Bounds on the spin states of a dimer of σ-, π- and δ-bonded ions with three electrons

The cluster has eight orbitals and three electrons, with model parameters in eV:
- ions A and B: orbitals σ, π, π′ and δ at ε = 0, with π, π′ and δ raised by 0.5; U = 4, J = 0.8
Each atom has Σ εᵢnᵢ + U Σ nᵢ↑nᵢ↓, plus Kanamori's (U − 5J/2)nᵢnⱼ − 2J Sᵢ·Sⱼ + J(c†ᵢ↑c†ᵢ↓cⱼ↓cⱼ↑ + h.c.) for each pair of its orbitals. The hopping −t Σσ (c†ᵢσ cⱼσ + h.c.) has t = 2 for A(σ)–B(σ); t = 1 for A(π)–B(π) and A(π′)–B(π′); t = 0.25 for A(δ)–B(δ).

E(S) is this finite model's lowest energy with total spin S, measured from 2.1 eV, the rounded minimum without hopping. Which spin is lowest, and how much of the Hilbert space does a proof need?

Bounds are rounded outwards (lower ones down, upper ones up). Unless stated otherwise, differences and percentages come from the printed numbers.

Write n(s) for an atom with n electrons and spin s. The atomic multiplets used below are
- A and B: 0(0) at 0; 1(1/2) at 0 and 0.5; 2(1) at 2.1 and 2.6; 2(0) at 3.4, 3.7, 4.2 and 7.2; 3(3/2) at 5.8; 3(1/2) at 7.954, 8.7 and 10.846

Sort the states of spin S into classes by the multiplet on each atom, merging classes that differ by a symmetry of the bond pattern. If a state's parts have lengths xₖ, then ⟨H⟩ ≥ Σ fₖxₖ² − 2Σ τₖₗxₖxₗ, where fₖ is class k's atomic energy and τₖₗ, for l < k, is the norm of the hopping between two classes. So this comparison matrix's lowest eigenvalue bounds E(S) from below. H also conserves the parity of the electron count in each of {A(σ), B(σ)}, {A(π), B(π)}, {A(π′), B(π′)} and {A(δ), B(δ)}, so each parity sector can have its own matrix, and E(S) is at least the least of their bounds. Numerically a lowest state lies in (even, odd, even, even) for S = 1/2 and (odd, odd, odd, even) for S = 3/2. There the matrix has nine classes for S = 1/2 and three classes for S = 3/2. Hopping within a class lowers f by the amount shown.

class | A B | f | τ to earlier rows, S = 1/2 | τ to earlier rows, S = 3/2 | x² at the bound, S = 1/2 | true weight
1 | 2(1) 1(1/2) | 0 | 0.500 within | no such state | 0.513 | 0.578
2 | 2(1) 1(1/2) | 2.1 + 0.5 − 2.1 = 0.5 | no such state | 2.00 within | – | –
3 | 2(1) 1(1/2) | 2.6 − 2.1 = 0.5 | no such state | 1.41 to 2 | – | –
4 | 2(1) 1(1/2) | 1 | 0.500 within | no such state | 0.021 | 0.001
5 | 2(0) 1(1/2) | 1.6 | 0.866 to 1, 0.500 within | no such state | 0.134 | 0.103
6 | 2(0) 1(1/2) | 1.8 | 2.25 to 1, 0.290 to 4, 1.30 to 5, 0.0526 within | no such state | 0.212 | 0.220
7 | 2(0) 1(1/2) | 2.6 | 1.33 to 4, 0.251 to 6, 1.00 within | no such state | 0.013 | 0.0004
8 | 3(3/2) 0(0) | 3.7 | no such state | 1.41 to 2, 2.00 to 3 | – | –
9 | 2(0) 1(1/2) | 5.6 | 0.973 to 1, 0.669 to 4, 0.562 to 5, 0.122 to 6, 0.580 to 7, 0.281 within | no such state | 0.019 | 0.012
10 | 3(1/2) 0(0) | 5.854 | 2.21 to 1, 0.388 to 4, 1.27 to 5, 0.967 to 6, 0.336 to 7, 0.0324 to 9 | no such state | 0.075 | 0.078
11 | 3(1/2) 0(0) | 6.6 | 0.893 to 4, 1.12 to 7 | no such state | 0.0006 | 0.00002
12 | 3(1/2) 0(0) | 8.746 | 1.06 to 1, 0.804 to 4, 0.614 to 5, 0.106 to 6, 0.697 to 7, 0.847 to 9 | no such state | 0.012 | 0.008

With their entries unrounded, the matrices' lowest eigenvalues are at least −3.580 and −2.975. Next, keep all states below a cut in f. Alone they give an upper bound. Keeping their coupling to the rest, whose own block is replaced by floors from its comparison matrix, gives a lower bound. For S = 1/2 the cuts keep 30, 120 and 134 of 168 states. The last row is a verified diagonalization, and the others took 0.3 s in all.

method | E(1/2) | E(3/2)
classes by charge alone | ≥ −3.418 | ≥ −3.113
classes by multiplet | ≥ −3.728 | ≥ −2.975
classes by multiplet and parity | ≥ −3.580 | ≥ −2.975
cut at 1 eV | [−3.580, −0.866] | [−2.975, −2.232]
cut at 3 eV | [−3.341, −2.336] | [−2.975, −2.232]
cut at 6 eV | [−3.334, −3.234] | [−2.975, −2.974]
all states | [−3.3332, −3.3331] | [−2.9746, −2.9745]

For S = 1/2 the multiplet bound in the sector shown misses the last row's upper end by 0.2469 eV, or 7.4% of |E(1/2)|, which measures the gain from hopping. Making the true state's couplings between classes all negative accounts for 32% of the unrounded slack; that part is interference around loops of classes. Finer classes needn't help: for S = 1/2, splitting the charge classes by multiplet lowers the bound. The ground state is a doublet, and the quartet is 358.5 to 358.7 meV higher. Given its upper bound, the rows down to classes by charge alone already exclude the other spin shown.

With every hopping scaled, the bound by multiplet and parity and a numerical eigenvector give these brackets.

factor | E(1/2) | E(3/2) | width/|E(1/2)|
0.25 | [−0.417, −0.404] | [−0.25934, −0.25933] | 3.2%
0.5 | [−1.295, −1.226] | [−1.11988, −1.11987] | 5.6%
1.5 | [−6.095, −5.645] | [−4.90232, −4.90231] | 8.0%
2 | [−8.695, −8.035] | [−6.85977, −6.85976] | 8.2%